Beyond T2 with three-electron density matrices: fluorine azide (FNNN) with N2–N3 at 1.6 Å, (6e, 6o)

The model geometry is planar Cs, with these bond lengths in Å: N1–F 1.35; N1–N2 1.24; N2–N3 1.13. Angles: N1–N2–N3 180°, F–N1–N2 113°. From there N2–N3 is set to 1.6 Å, the pieces moving rigidly. H is the Coulomb Hamiltonian of 6 electrons in the 6 natural orbitals of a ¹A′ CASSCF/cc-pVDZ solution, with 12 inner orbitals (10 a′, 2 a″) kept full. This finite model is defined by its integrals in double precision, and its lower bounds say nothing about the continuum.

Orbitals (Cs labels; main atomic weights):
1 (a′): σ(N2–N3); N3 2p 34%, N2 2p 33%, N2 2s 26%
2 (a″): π(N2–N3); N3 2p 79%, N2 2p 13%
3 (a′): in-plane π(N2–N3); N2 2p 52%, N3 2p 42%
4 (a′): in-plane π*(N2–N3); N3 2p 58%, N2 2p 38%
5 (a″): π*(N–N); N2 2p 41%, N1 2p 32%
6 (a′): σ*(N2–N3); N3 2p 63%, N2 2s 18%

The determinant Φ with occupations |222000⟩ lies at −262.3775 hartree. E is H's lowest singlet eigenvalue, in millihartree (mEh) from there, and −E will be called the correlation energy. How much of the gap that the two-electron conditions leave do the four three-electron conditions close, and which of them matter?

Energy bounds are rounded outwards (lower ones down, upper ones up). The gaps and percentages that follow come from the printed numbers, except the last sentence's shares, which are rounded to add up to 100%.

⟨H⟩ is linear in the one- and two-electron density matrices (the moments), so its minimum under conditions that every state obeys is a lower bound, here certified in interval arithmetic. The minimizing moments are called the optimum. With annihilators a, occupations n = a†a and their total N, ⟨B†B⟩ ≥ 0 for any linear combination B of monomials aa (D), a†a† (Q) or a†a (G). For aaa (T1) or a†aa (T2), the three-electron terms cancel in ⟨B†B + BB†⟩ ≥ 0. The moments are spin-invariant, and obey the sum rules ⟨X(N − 6)⟩ = ⟨XS_z⟩ = 0 for X = 1 or a†a.

Full CI (95 ¹A′ functions) gives a state Ψ with the leading weights |222000⟩ 0.817, |220200⟩ 0.070, |211110⟩ 0.031, |121101⟩ 0.019, |202020⟩ 0.016, |112011⟩ 0.014. Ψ proves E ≤ −203.541 and is numerically exact, so a lower bound's gap to that is its own slack. With two-electron moments alone:
conditions | E ≥ | gap | gap over −E | seconds
DQG | −221.16 | 17.619 | 8.7% | 0.07
DQG+T1 | −213.44 | 9.899 | 4.9% | 0.1
DQG+T1+T2 | −206.03 | 2.489 | 1.2% | 0.6

T1 and T2 each ask only that a sum of two squares be positive. With three-electron moments as further unknowns, each square can be held positive alone: ⟨B†B⟩ ≥ 0 for B of type aaa (D3) and a†a†a† (Q3), which add up to T1, and a†aa (E3) and a†a†a (F3), which add up to T2. The sum rules, now also with X = a†a†aa, tie the 20 electron triples to the 15 pairs. The unknowns grow from 204 to 1,579, and the new conditions are matrices of these sizes, by spatial symmetry.
operators | a′ | a″
D3, Q3, spin 1/2 | 36 | 34
D3, Q3, spin 3/2 | 8 | 12
E3, F3, spin 1/2 | 112 | 104
E3, F3, spin 3/2 | 44 | 46

Each line below adds some of them to DQG+T1+T2. An eigenvalue is the least value of a condition's mean square over B with coefficients of norm 1, and the last column has those below −10⁻⁵ of the conditions left out, at the optimum found. That optimum is uncertified. Its three-electron moments do not enter ⟨H⟩ and need not be unique, so one violated inequality can sometimes be mended at no cost, even where the whole condition cannot.
added | E ≥ | gap over −E | share of the DQG+T1+T2 gap closed | seconds | eigenvalues
D3 and Q3 | −206.03 | 1.2% | 0% | 3.0 | E3 −0.020, F3 −0.022
E3 | −204.164 | 0.31% | 75% | 4.4 | D3 −0.00012, Q3 −0.0012, F3 −0.0017
F3 | −204.092 | 0.27% | 78% | 4.4 | D3 −0.0011, Q3 −0.00005, E3 −0.0014
E3 and F3 | −203.849 | 0.15% | 88% | 5.4 | D3 −0.00003, Q3 −0.00005
all four | −203.844 | 0.15% | 88% | 5.7 | –

With D3 and Q3, the optimum violates F3, for example on orbitals 1 [σ(N2–N3)], 2 [π(N2–N3)], 3 [in-plane π(N2–N3)], 4 [in-plane π*(N2–N3)], 5 [π*(N–N)] and 6 [σ*(N2–N3)]. Take B₁ = a†₄↑a†₅↑a₃↓, B₂ = a†₃↑a†₅↑a₄↓, B₃ = a†₂↑a†₆↑a₆↓ and B₄ = a†₁↑a†₂↑a₆↓.
rounded mean of | Ψ | optimum
B₁†B₁ = n₃↓(1−n₄↑)(1−n₅↑) = n₃↓ − n₃↓n₄↑ − n₃↓n₅↑ + n₃↓n₄↑n₅↑ | 0.8348 | 0.8301
B₂†B₂ = (1−n₃↑)n₄↓(1−n₅↑) | 0.0774 | 0.0798
B₃†B₃ = (1−n₂↑)(1−n₆↑)n₆↓ | 0.0077 | 0.0084
B₄†B₄ = (1−n₁↑)(1−n₂↑)n₆↓ | 0.0024 | 0.0017
B₁†B₂ = −(1−n₅↑)a†₃↑a†₃↓a₄↓a₄↑ | 0.2466 | 0.2483
B₁†B₃ = a†₃↓a₅↑a₄↑a†₂↑a†₆↑a₆↓ = −a†₂↑a†₃↓a†₆↑a₆↓a₅↑a₄↑ | 0.0011 | 0.0005
B₁†B₄ = a†₃↓a₅↑a₄↑a†₁↑a†₂↑a₆↓ = a†₁↑a†₂↑a†₃↓a₆↓a₅↑a₄↑ | −0.0073 | −0.0058
B₂†B₃ = a†₄↓a₅↑a₃↑a†₂↑a†₆↑a₆↓ = −a†₂↑a†₄↓a†₆↑a₆↓a₅↑a₃↑ | 0.0024 | 0.0039
B₂†B₄ = a†₄↓a₅↑a₃↑a†₁↑a†₂↑a₆↓ = a†₁↑a†₂↑a†₄↓a₆↓a₅↑a₃↑ | −0.0020 | 0.0014
B₃†B₄ = (1−n₂↑)n₆↓a†₁↑a₆↑ | −0.0021 | −0.0017
For B = B₁ − 3B₂ + 2B₃ + 4B₄, the last column gives ⟨B†B⟩ = 0.8301 + 9×0.0798 + 4×0.0084 + 16×0.0017 − 6×0.2483 + 4×0.0005 − 8×0.0058 − 12×0.0039 − 24×0.0014 − 16×0.0017 = −0.0327, against 0.0526 in Ψ. T2 lets this pass, because the optimum's ⟨BB†⟩ is about 15, which makes up for it. Imposing this 4×4 block alone gains next to nothing.

With F3, the optimum violates E3, for example on orbitals 1 [σ(N2–N3)], 2 [π(N2–N3)], 3 [in-plane π(N2–N3)], 4 [in-plane π*(N2–N3)], 5 [π*(N–N)] and 6 [σ*(N2–N3)]. Take B₁ = a†₆↓a₆↑a₃↑, B₂ = a†₄↓a₄↑a₃↑, B₃ = a†₄↓a₆↑a₁↑ and B₄ = a†₄↓a₅↑a₂↑.
rounded mean of | Ψ | optimum
B₁†B₁ = n₃↑n₆↑(1−n₆↓) = n₃↑n₆↑ − n₃↑n₆↑n₆↓ | 0.014045 | 0.014162
B₂†B₂ = n₃↑n₄↑(1−n₄↓) | 0.006394 | 0.006669
B₃†B₃ = n₁↑(1−n₄↓)n₆↑ | 0.003009 | 0.003095
B₄†B₄ = n₂↑(1−n₄↓)n₅↑ | 0.001794 | 0.001663
B₁†B₂ = n₃↑a†₄↓a†₆↑a₆↓a₄↑ | −0.003995 | −0.004093
B₁†B₃ = −n₆↑a†₃↑a†₄↓a₆↓a₁↑ | 0.002293 | 0.002525
B₁†B₄ = a†₃↑a†₆↑a₆↓a†₄↓a₅↑a₂↑ = a†₃↑a†₄↓a†₆↑a₆↓a₅↑a₂↑ | −0.000012 | −0.000031
B₂†B₃ = (1−n₄↓)a†₃↑a†₄↑a₆↑a₁↑ | −0.001411 | −0.001409
B₂†B₄ = (1−n₄↓)a†₃↑a†₄↑a₅↑a₂↑ | 0.000860 | 0.000829
B₃†B₄ = (1−n₄↓)a†₁↑a†₆↑a₅↑a₂↑ | 0.001859 | 0.001886
For B = B₁ − 3B₂ − 10B₃ + 13B₄, the last column gives ⟨B†B⟩ = 0.014162 + 9×0.006669 + 100×0.003095 + 169×0.001663 + 6×0.004093 − 20×0.002525 − 26×0.000031 − 60×0.001409 − 78×0.000829 − 260×0.001886 = −0.001580, against 0.018395 in Ψ. T2 lets this pass, because the optimum's ⟨BB†⟩ is about 0.23, which makes up for it. Imposing this 4×4 block alone gains next to nothing.

The optima can be compared with Ψ. In this selection, n with no arrow counts both spins, and S is an orbital's spin.
rounded mean of | Ψ | all four | DQG+T1+T2 | DQG
n₁ | 1.931 | 1.931 | 1.929 | 1.920
n₂ | 1.888 | 1.887 | 1.879 | 1.857
n₃ | 1.776 | 1.776 | 1.774 | 1.750
n₄ | 0.228 | 0.228 | 0.229 | 0.268
n₅ | 0.106 | 0.107 | 0.115 | 0.125
n₆ | 0.071 | 0.071 | 0.074 | 0.080
a†₄↑a†₄↓a₃↓a₃↑ | −0.260 | −0.260 | −0.260 | −0.279
a†₅↑a†₅↓a₂↓a₂↑ | −0.139 | −0.140 | −0.143 | −0.150
a†₆↑a†₆↓a₁↓a₁↑ | −0.099 | −0.099 | −0.101 | −0.112
S₂·S₅ | −0.025 | −0.026 | −0.026 | −0.025
S₃·S₄ | −0.022 | −0.022 | −0.021 | −0.018

So −203.844 ≤ E ≤ −203.541. The three-electron conditions divide the gap by about 2.489/0.303 = 8.2, for 9.5 times the run time. What is left is the sum of the certificate's squares in Ψ. In the one found, before rounding, E3 holds 48%, F3 holds 48% and the others 4%.